Casimir inequalities for the spin-½ Heisenberg ladder with columnar dimerization

Each cell n ∈ ℤ has spins aₙ, bₙ, cₙ and dₙ of length ½ (ħ = 1), and

H = Σₙ [4 (aₙ·cₙ + bₙ·dₙ) + 3 (cₙ·aₙ₊₁ + dₙ·bₙ₊₁) + 2 (aₙ·bₙ + cₙ·dₙ)].

Bound the ground-state energy per cell, e, in exact rationals by adding angular momenta.

Bounds and percentage ranges are rounded outwards (lower ends down, upper ends up). The gap and percentages come from the printed bounds.

Averaged over n, let x = ⟨aₙ·cₙ + bₙ·dₙ⟩/2, y = ⟨cₙ·aₙ₊₁ + dₙ·bₙ₊₁⟩/2 and z = ⟨aₙ·bₙ + cₙ·dₙ⟩/2, so that e = 8x + 6y + 4z. A block here is two groups of spins, with one coupling inside each and one between them. The pairs in a group of total length A add up to [A(A + 1) − Σs(s + 1)]/2, and groups of lengths A ≥ B have a scalar product in [−B(A + 1), AB]. A block's lowest level, averaged over its images under the lattice's symmetries, is a linear inequality on the means, and a linear program combines these.

Single bonds give x ≥ −3/4, y ≥ −3/4 and z ≥ −3/4, so e ≥ −6 − 9/2 − 3 = −27/2 = −13.5.

Blocks of three spins:
- c₁·(a₁ + a₂) ≥ −½×(1 + 1), so x + y ≥ −1 (the last optimum had −3/2).
- a₁·(b₁ + c₁) ≥ −½×(1 + 1), so x + z ≥ −1 (was −3/2).
- c₁·(d₁ + a₂) ≥ −½×(1 + 1), so y + z ≥ −1 (was −3/2).
Then e = 5(x + y) + 3(x + z) + (y + z) ≥ −5 − 3 − 1 = −9. An optimal point is x = −1/2, y = −1/2, z = −1/2.

Blocks of four spins:
- c₁·(a₁ + d₁ + a₂) ≥ −½×(3/2 + 1), so x + y + z ≥ −5/4 (was −3/2).
Then e = 4(x + y) + 2(x + y + z) + 2(x + z) ≥ −4 − 5/2 − 2 = −17/2 = −8.5. An optimal point is x = −3/4, y = −1/4, z = −1/4. Such blocks of five or six gain nothing in x, y and z alone.

All two-group blocks of up to six among seven consecutive spins (ordered a₁, b₁, c₁, d₁, a₂, …), with 11 unknowns, stay at −17/2.

From above, take products of blocks in which two groups at full length are coupled to their least total spin. The projection theorem gives the moments, and a bond between blocks has their product. Periods of 1 and 2 cells were searched.
- Single spins, repeated every cell: point a₁, d₁ up and b₁, c₁ down. Then x = −1/4, y = −1/4 and z = −1/4, so e ≤ −9/2 = −4.5.
- Pairs, repeated every cell: couple a₁ with c₁ to a singlet, so that ⟨a₁·c₁⟩ = −3/4; likewise b₁ with d₁. Then x = −3/4, y = 0 and z = 0, so e ≤ −6.
- Up to five spins: nothing lower was found.

Numerically, weighted clusters of 13 spins certify e ≥ −7.194 (0.5 s for the best cluster tried), and a matrix-product state of bond dimension 32 certifies e ≤ −7.095 (0.8 s). The gap between the rational bounds −17/2 and −6 is 2.50, about 35% of |e| ≈ 7.095. By the numerical bounds, the rational lower bound's own error is 52 to 57% of that gap.

The matrix-product state has x = −0.5586, y = −0.2499 and z = −0.2818 (uncertified). Its excess over −17/2 is the sum of each inequality's slack times its multiplier:

inequality | slack | multiplier | product
x + y ≥ −1 | 0.1915 | 4 | 0.7660
x + y + z ≥ −5/4 | 0.1597 | 2 | 0.3194
x + z ≥ −1 | 0.1596 | 2 | 0.3192

These products, from the rounded means, add up to 1.4046.

With coupling J on the z bonds, e = 8x + 6y + 2Jz. The inequalities above give:

J | optimal x, y, z | e ≥
0 to 4 | −3/4, −1/4, −1/4 | −15/2 − (1/2)J
4 to 16 | −1/4, −1/4, −3/4 | −7/2 − (3/2)J